Lattice gas on a chain with the infinite-range repulsion 36/r², altered at short range

Each site of an infinite chain holds at most one classical particle, and every pair at distance r costs V(r) = 36/r², except that V(1) = 9 and V(3) = 9. Bound the least energy per site, E₀, over all configurations of density θ = 3/11, 4/11, 3/8 or 3/4.

Bounds, including those on the terms of a sum, are rounded outwards (lower ones down, upper ones up). Gaps come from the printed bounds.

Number the particles along the chain. The distance from one to its k-th successor is an integer with mean k/θ. If a potential U is convex, Jensen's inequality says that it costs least when that distance takes only the two nearest integers. Summing over k gives Hubbard's lower bound.

Here V = 9, 9, 9, 9/4, 36/25, 1, … is not convex, as its second difference is −27/4 at r = 3. The greatest convex U below V differs from it in U(2) = 27/4 and U(3) = 9/2.

Another bound treats distances below R exactly, by a linear program over the frequencies of R-site windows. The positive tail can be dropped, or kept as a convex potential by extending it linearly inwards. For R = 4 the extension is 117/25, 3.87 and 153/50 at r = 1, 2 and 3, which leaves 108/25, 5.13 and 297/50 for the windows. Hubbard's bound on the convex part is then added to theirs.

At θ = 3/11, k = 1 to 3 cost at least (U(3) + 2U(4))/3 = 3, (2U(7) + U(8))/3 ≥ 0.6772 and U(11) ≥ 0.2975 per particle. Each further 3 in k adds 11 to the distances, and all those terms add at least 0.7608. The sum, times θ, gives E₀ ≥ 1.2915. The most even pattern, 10010001000 repeated, has E ≤ 1.7007. Domains that repeat 1000 on 16/33 and 11000100010001000 on 17/33 of the chain do better, with E ≤ 1.3230. So Hubbard's bound leaves a gap of 2.4% of that energy. The table gives the lower bounds from windows, with their gaps.

R | tail dropped | tail kept
4 | 0.2727 (79%) | 1.2915 (2.4%)
6 | 0.8836 (33%) | 1.3021 (1.6%)
8 | 0.9054 (32%) | 1.3134 (0.73%)
10 | 1.0651 (19%) | 1.3154 (0.57%)

So 1.3154 ≤ E₀ ≤ 1.3230.

At θ = 4/11, k = 1 to 4 cost at least (U(2) + 3U(3))/4 = 5.0625, (U(5) + U(6))/2 = 1.22, (3U(8) + U(9))/4 ≥ 0.53298 and U(11) ≥ 0.29752 per particle. Each further 4 in k adds 11 to the distances, and all those terms add at least 1.05485. The sum, times θ, gives E₀ ≥ 2.9701. The most even pattern, 10100100100 repeated, has E ≤ 4.4020. Domains that repeat 11000110001000 on 28/33 and 11000 on 5/33 of the chain do better, with E ≤ 3.0246. So Hubbard's bound leaves a gap of 1.8%.

R | tail dropped | tail kept
4 | 1.3636 (55%) | 2.9701 (1.8%)
6 | 2.2336 (26%) | 2.9913 (1.1%)
8 | 2.3681 (22%) | 3.0152 (0.31%)
10 | 2.5234 (17%) | 3.0152 (0.31%)

So 3.0152 ≤ E₀ ≤ 3.0246.

At θ = 3/8, k = 1 to 3 cost at least (U(2) + 2U(3))/3 = 5.25, (2U(5) + U(6))/3 ≥ 1.2933 and U(8) = 0.5625 per particle. Each further 3 in k adds 8 to the distances, and all those terms add at least 1.4399. The sum, times θ, gives E₀ ≥ 3.2046. The most even pattern, 10100100 repeated, has E ≤ 4.6110. Domains that repeat 11000110001000 on 7/12 and 11000 on 5/12 of the chain do better, with E ≤ 3.2590. So Hubbard's bound leaves a gap of 1.7%.

R | tail dropped | tail kept
4 | 1.5000 (54%) | 3.2046 (1.7%)
6 | 2.4187 (26%) | 3.2192 (1.2%)
8 | 2.5737 (21%) | 3.2482 (0.33%)
10 | 2.7082 (17%) | 3.2482 (0.33%)

So 3.2482 ≤ E₀ ≤ 3.2590.

At θ = 3/4, k = 1 to 3 cost at least (2U(1) + U(2))/3 = 8.25, (U(2) + 2U(3))/3 = 5.25 and U(4) = 2.25 per particle. Each further 3 in k adds 4 to the distances, and all those terms add at least 5.7954. The sum, times θ, gives E₀ ≥ 16.159. The most even pattern, 1110 repeated, has E ≤ 19.535. No period of up to 18 sites does better. So Hubbard's bound leaves a gap of 17%.

R | tail dropped | tail kept
4 | 13.500 (31%) | 19.534 (0.0051%)
6 | 15.907 (19%) | 19.534 (0.0051%)
8 | 16.774 (14%) | 19.534 (0.0051%)
10 | 17.418 (11%) | 19.534 (0.0051%)

So 19.534 ≤ E₀ ≤ 19.535, which meet to within rounding.

The linear programs took 0.6 s.